Two protons and two neutrons in the 0g9/2 shell with pairing and a quadrupole force: bounds on the lowest I = 12, T = 0 level

Two protons and two neutrons occupy one j = 9/2 orbit, a finite basis of 20 states, as in the simplest model of ⁸⁴Mo on a ⁸⁰Zr core. In MeV,
H = −1.5 n₀ − 0.88 n₁ − 0.65 n₂ − 0.35 n₃ − 0.02 n₄ + 0.29 n₅ + 0.48 n₆ + 0.48 n₇ + 0.18 n₈ − 0.55 n₉,
where n_J counts the pairs of angular momentum J = 0, …, 9 (isospin 1 for even J, 0 for odd). The pair energies are those of a quadrupole–quadrupole attraction, rounded, with a further 0.5 MeV of attraction for J = 0. Bound E, the lowest of the three levels with total spin I = 12 and isospin T = 0.

Bounds are rounded outwards (lower ones down, upper ones up), and the certificate's collected terms down. Gaps and percentages come from the printed numbers.

⟨H⟩ depends only on the mean n_J ≥ 0, so minimizing it under any conditions that every state obeys bounds E from below. There are 4·3/2 = 6 pairs, so E ≥ 6·(−1.5) = −9. Written as a sum over pairs, T² fixes Y = n₀ + n₂ + n₄ + n₆ + n₈ at T(T + 1)/2 + 3·4·2/8 = 3. Likewise I² fixes X = 2 n₁ + 6 n₂ + 12 n₃ + 20 n₄ + 30 n₅ + 42 n₆ + 56 n₇ + 72 n₈ + 90 n₉ at I(I + 1) + 4·2·j(j + 1) = 156 + 198 = 354. These sum rules give −4.19, at n₀ = 11/6, n₈ = 7/6 and n₉ = 3.

The square of the rank-k multipole operator (k = 2, …, 9) can't be negative. Recoupled into pairs, it is G_k = 4 + 2 Σ R_k(J) n_J ≥ 0, with R_k(J) = −10(−1)^J{9/2 9/2 J; 9/2 9/2 k} (a 6j symbol). The isovector one (k ≥ 1) is G′_k = 12 + 2 (Σ_(J even) − 3 Σ_(J odd)) R_k(J) n_J ≥ 0. The SO(5) quasi-spin Casimir gives n₀ = [(4 − v)(22 − v)/4 + t(t + 1)]/10 at seniority v and reduced isospin t. State counting allows (v, t) = (4, 0), so n₀ = 0.

Of these 18 inequalities the minimum violates two. Each step imposes the violated one that raises the bound most.
1. Imposing n₀ ≤ 0 gives E ≥ −2.77, at n₂ = 2, n₈ = 1 and n₉ = 3. In its place, G′₁ (which was −5.3) would give −3.55.
2. G′₁ = 12 − (198 n₀ − 570 n₁ + 174 n₂ − 450 n₃ + 118 n₄ − 234 n₅ + 30 n₆ + 78 n₇ − 90 n₈ + 486 n₉)/99 is −16/3 there. Imposing G′₁ ≥ 0 gives E ≥ −2.48, at n₁ = 3/8, n₂ = 3/2, n₈ = 3/2 and n₉ = 21/8.
Now all 18 hold. For a certificate, subtract the conditions with rounded multipliers, collect terms, and give all 6 pairs the lowest coefficient:
H ≥ H − 0.775 (−n₀) − 0.0546 G′₁ − 0.599 (Y − 3) − 0.0104 (X − 354)
≥ 4.823 − 1.215 n₀ − 1.216 n₁ − 1.216 n₂ − 0.723 n₃ − 0.762 n₄ − 0.152 n₅ − 0.540 n₆ − 0.060 n₇ − 1.218 n₈ − 1.218 n₉
≥ 4.823 − 6·1.218 ≥ −2.49. The unrounded certificate, which isn't printed, proves the stronger −2.48.
Leaving out one group at a time, the linear program falls to −3.55 without seniority and to −2.77 without the G′_k, and can spare the even-rank G_k or the odd-rank G_k.

Trial states in this sector bound E from above. The best I = 12, T = 0 vector in 14 determinants (9 ms), with n_J ≈ 0, 0, 0, 0.52, 0.72, 0.13, 0.93, 0.55, 1.35, 1.80, gives E ≤ −0.19. (A state of greatest G₂ does as well, to two decimals.) The best vector's excess of 2.30 MeV over −2.49 comes from the certificate's terms (multiplier times value in the unrounded state), led by 1.158·0.547 for n₇ (28%), 0.678·0.931 for n₆ (27%), 0.456·0.715 for n₄ (14%), 0.0546·5.48 for G′₁ (13%) and 0.495·0.521 for n₃ (11%).

For O of the form a†a†a† (T1) or a†a†a (T2), the three-body terms of O†O + OO† ≥ 0 cancel, which leaves 49 matrix conditions on the n_J, of size ≤ 10. Step 2 violates five, above all T2 at rank 7/2 and isospin 3/2. That one implies 25 n₀ + 63 n₁ + 23 n₂ + 72 n₃ + 22 n₄ + 65 n₅ + 27 n₆ + 46 n₇ + 49 n₈ − 66 n₉ ≥ 0, where step 2 has −42, and this cut alone gives −2.29. With all 49, a minimum (uncertified) has n_J ≈ 0, 0.54, 1.19, 0.00, 0.00, 0.00, 0.00, 0.18, 1.81, 2.28.
conditions | E ≥ | gap | time
sum rules | −4.19 | 202% | <1 ms
linear program | −2.48 | 116% | 1 ms
+ T1 | −2.48 | 116% | 20 ms
+ T2 | −2.09 | 96% | 60 ms
Gaps to the upper bound are shares of the 1.98 MeV spread of the pair energies. So −2.09 ≤ E ≤ −0.19 MeV, with the lower bound from the T2 row, whose own certificate isn't printed.

For 4 nucleons and I = 12, each isospin has its own value of Y, and so its own two lower bounds and upper bound:
T | levels | linear program | + T1, T2 | E ≤
0 | 3 | −2.48 | −2.09 | −0.19
1 | 2 | −1.82 | −1.78 | 0.21
2 | 1 | 0.69 | 1.24 | 1.49
The best trial state has T = 0, but these figures don't exclude T = 1 as the lowest.